Temple's inequality for a linear rotor in an axial field

(a) A linear rotor has H = L² + V with V = cos²θ + 2 cos³θ, in units of its rotational constant. E₀ is its lowest energy with L_z = 1. Enclose E₀ from the mean and variance of H in simple states, with a proved bound on the next level.
(b) As in (a), with V = 6 cos²θ + 2 cos³θ.

Bounds are rounded outwards (lower ones down, upper ones up), and energy variances are rounded up. Gaps and percentages come from the rounded numbers as printed.

(a) Writing ψ = f(θ) sin θ e^(iϕ) turns H into −∇² + V on f, where ∇²f = f″ + 3f′ cot θ, with weight sin³θ, and V gains the constant 2. With c = cos θ ∈ [−1, 1] and the constant 2 included, V = 2c³ + c² + 2.

Let E₁ be the next level in this sector. Without V, level n is n(n + 3). Since
  V − 1 = 2c³ + c² + 1 = (c + 1)[2(c − 1/4)² + 7/8] ≥ 0
min–max gives E₁ ≥ 4 + 1 = 5.

If E₁ ≥ ρ, then (H − E₀)(H − ρ) ≥ 0, so a state of mean energy η < ρ and variance σ² gives Temple's bounds η − σ²/(ρ − η) ≤ E₀ ≤ η. Take ρ = 5.

For f = 1 − c/5, (H − 2)f = −2c⁴/5 + 9c³/5 + c² − 4c/5. Averaging over the normalized measure, ⟨cⁿ⁺²⟩/⟨cⁿ⟩ = (n + 1)/(n + 5) and odd moments vanish, so ⟨c²⟩ = 1/5, ⟨c⁴⟩ = 3/35, ⟨c⁶⟩ = 1/21 and ⟨c⁸⟩ = 1/33. Then
  ‖f‖² = ⟨c²/25 − 2c/5 + 1⟩ = 1/125 + 1 = 126/125
  (f, (H − 2)f) = ⟨2c⁵/25 − 19c⁴/25 + 8c³/5 + 29c²/25 − 4c/5⟩ = −57/875 + 29/125 = 146/875
  ‖(H − 2)f‖² = ⟨4c⁸/25 − 36c⁷/25 + 61c⁶/25 + 106c⁵/25 − 47c⁴/25 − 8c³/5 + 16c²/25⟩ = 4/825 + 61/525 − 141/875 + 16/125 = 846/9625
so η = 2 + (146/875)/(126/125) = 955/441 and σ² = (846/9625)/(126/125) − (73/441)² < 0.0598. Thus E₀ ≥ 955/441 − 0.0598/(5 − 955/441) > 2.1444.

For f = 1 − c/8 − c²/8, (H − 2)f = −c⁵/4 − 3c⁴/8 + 15c³/8 − c²/4 − c/2 + 1/4. With ⟨c¹⁰⟩ = 3/143 as well,
  ‖f‖² = ⟨c⁴/64 + c³/32 − 15c²/64 − c/4 + 1⟩ = 3/2240 − 3/64 + 1 = 1069/1120
  (f, (H − 2)f) = ⟨c⁷/32 + 5c⁶/64 − 7c⁵/16 − 37c⁴/64 + 63c³/32 − 7c²/32 − 17c/32 + 1/4⟩ = 5/1344 − 111/2240 − 7/160 + 1/4 = 77/480
  ‖(H − 2)f‖² = ⟨c¹⁰/16 + 3c⁹/16 − 51c⁸/64 − 41c⁷/32 + 253c⁶/64 − 11c⁵/16 − 2c⁴ + 19c³/16 + c²/8 − c/4 + 1/16⟩ = 3/2288 − 17/704 + 253/1344 − 6/35 + 1/40 + 1/16 = 3559/43680
so η = 2 + (77/480)/(1069/1120) = 6953/3207 and σ² = (3559/43680)/(1069/1120) − (539/3207)² < 0.0572. Thus E₀ ≥ 6953/3207 − 0.0572/(5 − 6953/3207) > 2.1478.

So 2.1478 ≤ E₀ ≤ 2.1656, a gap of 0.56% of the height above the bottom of the well (3.16). Numerically (uncertified) E₀ ≈ 2.16140. On the same scale the lower bounds 2.1444 and 2.1478 miss it by 0.54% and 0.43%, and the upper bounds 2.1656 and 2.1681 by 0.13% and 0.21%. With the numerical E₁ ≈ 6.389 for ρ, the last state would give about 2.15452 (uncertified).

(b) With c = cos θ ∈ [−1, 1] and the constant 2 included, V = 2c³ + 6c² + 2.

Without V, level n is n(n + 3). Since
  V − 2 = 2c³ + 6c² = c²(2c + 6) ≥ 0
min–max gives E₁ ≥ 4 + 2 = 6.

Take ρ = 6.

For f = 1, (H − 2)f = 2c³ + 6c². Averaging over the normalized measure, ⟨cⁿ⁺²⟩/⟨cⁿ⟩ = (n + 1)/(n + 5) and odd moments vanish, so ⟨c²⟩ = 1/5, ⟨c⁴⟩ = 3/35 and ⟨c⁶⟩ = 1/21. Then
  (f, (H − 2)f) = ⟨2c³ + 6c²⟩ = 6/5
  ‖(H − 2)f‖² = ⟨4c⁶ + 24c⁵ + 36c⁴⟩ = 4/21 + 108/35 = 344/105
so η = 2 + 6/5 = 16/5 and σ² = 344/105 − (6/5)² = 964/525. Thus E₀ ≥ 16/5 − (964/525)/(6 − 16/5) = 374/147 > 2.5442.

For f = 1 − c/12 − 5c²/12, (H − 3)f = −5c⁵/6 − 8c⁴/3 + 3c³/2 + 9c²/4 − c/4 − 1/6. With ⟨c⁸⟩ = 1/33 and ⟨c¹⁰⟩ = 3/143 as well,
  ‖f‖² = ⟨25c⁴/144 + 5c³/72 − 119c²/144 − c/6 + 1⟩ = 5/336 − 119/720 + 1 = 2141/2520
  (f, (H − 3)f) = ⟨25c⁷/72 + 85c⁶/72 − 89c⁵/72 − 179c⁴/48 + 17c³/12 + 337c²/144 − 17c/72 − 1/6⟩ = 85/1512 − 179/560 + 337/720 − 1/6 = 41/1080
  ‖(H − 3)f‖² = ⟨25c¹⁰/36 + 40c⁹/9 + 83c⁸/18 − 47c⁷/4 − 28c⁶/3 + 301c⁵/36 + 749c⁴/144 − 13c³/8 − 11c²/16 + c/12 + 1/36⟩ = 25/1716 + 83/594 − 4/9 + 107/240 − 11/80 + 1/36 = 7099/154440
so η = 3 + (41/1080)/(2141/2520) = 19556/6423 and σ² = (7099/154440)/(2141/2520) − (287/6423)² < 0.0522. Thus E₀ ≥ 19556/6423 − 0.0522/(6 − 19556/6423) > 3.0270.

So 3.0270 ≤ E₀ ≤ 3.0447, a gap of 0.58% of the height above the bottom of the well. Numerically (uncertified) E₀ ≈ 3.04101. On the same scale the lower bounds 2.5442 and 3.0270 miss it by 16% and 0.46%, and the upper bounds 3.2000 and 3.0447 by 5.2% and 0.12%. With the numerical E₁ ≈ 8.396 for ρ, the last state would give about 3.03493 (uncertified).